Anticommutation bounds for the XY model in a field on a pair of edge-sharing tetrahedra

With Pauli matrices X, Y, Z on 6 sites, H is the sum of
2XᵢXⱼ − YᵢYⱼ on i–j = 1–2, 1–3, 1–4, 1–5, 1–6, 2–3, 2–4, 2–5, 2–6, 3–4, 5–6
−Zᵢ on every site
Bound its lowest eigenvalue E₀.

Bounds, including those on the stars' eigenvalues, are rounded outwards (lower ones down, upper ones up). Percentages come from the printed bounds.

The 28 terms alone give E₀ ≥ −11×2 − 17×1 = −39. If strings P anticommute in pairs, (Σ cP)² = Σ c². Split H into such groups, and add up their minima:
  2X₁X₂ − Y₁Y₅ − Z₁ ≥ −√6
  −Y₁Y₂ + 2X₁X₆ ≥ −√5
  2X₁X₃ − Y₁Y₄ ≥ −√5
  −Y₁Y₃ + 2X₂X₃ ≥ −√5
  2X₁X₄ − Y₃Y₄ − Z₄ ≥ −√6
  2X₁X₅ − Y₅Y₆ − Z₅ ≥ −√6
  −Y₁Y₆ + 2X₅X₆ − Z₆ ≥ −√6
  −Y₂Y₃ + 2X₃X₄ − Z₃ ≥ −√6
  2X₂X₄ − Y₂Y₅ ≥ −√5
  −Y₂Y₄ + 2X₂X₆ ≥ −√5
  2X₂X₅ − Y₂Y₆ − Z₂ ≥ −√6
So E₀ ≥ −6×√6 − 5×√5 ≥ −25.878.

Halving some terms between two groups does better:
  2X₁X₂ − Y₁Y₆ − 0.5Z₁ ≥ −√5.25
  −Y₁Y₂ + 2X₂X₃ − Z₂ ≥ −√6
  2X₁X₃ − Y₂Y₃ − 0.5Z₃ ≥ −√5.25
  −Y₁Y₃ + 2X₃X₄ − 0.5Z₃ ≥ −√5.25
  2X₁X₄ − Y₂Y₄ − 0.5Z₄ ≥ −√5.25
  −Y₁Y₄ + 2X₁X₅ − 0.5Z₁ ≥ −√5.25
  −Y₁Y₅ + 2X₂X₅ − 0.5Z₅ ≥ −√5.25
  2X₁X₆ − Y₂Y₆ − 0.5Z₆ ≥ −√5.25
  2X₂X₄ − Y₃Y₄ − 0.5Z₄ ≥ −√5.25
  −Y₂Y₅ + 2X₅X₆ − 0.5Z₅ ≥ −√5.25
  2X₂X₆ − Y₅Y₆ − 0.5Z₆ ≥ −√5.25
So E₀ ≥ −10×√5.25 − √6 ≥ −25.363.

Or split H into stars, each with the field on a site and half of each of its bonds. Their lowest eigenvalues are at least −5.265 for {1,2} and −3.384 for {3,4,5,6}, so E₀ ≥ −24.066.

From above, take a stabilizer state with Y₁Y₂ = Y₁Y₃ = Y₁Y₄ = Y₁Y₅ = Y₁Y₆ = +1. Then Y₂Y₃ = Y₁Y₂·Y₁Y₃ = +1, Y₂Y₄ = Y₁Y₂·Y₁Y₄ = +1, Y₂Y₅ = Y₁Y₂·Y₁Y₅ = +1, Y₂Y₆ = Y₁Y₂·Y₁Y₆ = +1, Y₃Y₄ = Y₁Y₃·Y₁Y₄ = +1 and Y₅Y₆ = Y₁Y₅·Y₁Y₆ = +1. The other 17 terms average 0, as each anticommutes with one of these (X₁X₂ with Y₁Y₃, X₁X₃ with Y₁Y₂, X₁X₄ with Y₁Y₂, X₁X₅ with Y₁Y₂, X₁X₆ with Y₁Y₂, X₂X₃ with Y₁Y₂, X₂X₄ with Y₁Y₂, X₂X₅ with Y₁Y₂, …). So E₀ ≤ −11×1 = −11.

Diagonalization certifies −15.55207 ≤ E₀ ≤ −15.55206. Relative to that upper bound, the groups are 63% off, the stars 55% and the stabilizer state 29%. A moment bound minimizes ⟨H⟩ requiring only ⟨O†O⟩ ≥ 0, for O in the span of 1 and:
  the 18 single Paulis (14 moments after symmetry): E₀ ≥ −21.001, 35% off
  the 28 terms, knowing only which anticommute (Lovász): E₀ ≥ −25.318, 63% off
  the terms, with their true products (41 moments): E₀ ≥ −16.486, 6.0% off
  + all strings on a site or bond (82 moments, 0.1 s): E₀ ≥ −15.5536, 0.0099% off
  + products of touching terms (101 moments, 0.4 s): E₀ ≥ −15.55207, <0.001% off
  + products of any two terms (155 moments, 4 s): E₀ ≥ −15.55207, <0.001% off

Uncertified means of each type of term:
term | Lovász | last relaxation | a ground state
XX | −0.869 | −0.241 | −0.241
YY | 0.434 | 0.667 | 0.667
Z | 0.237 | 0.486 | 0.486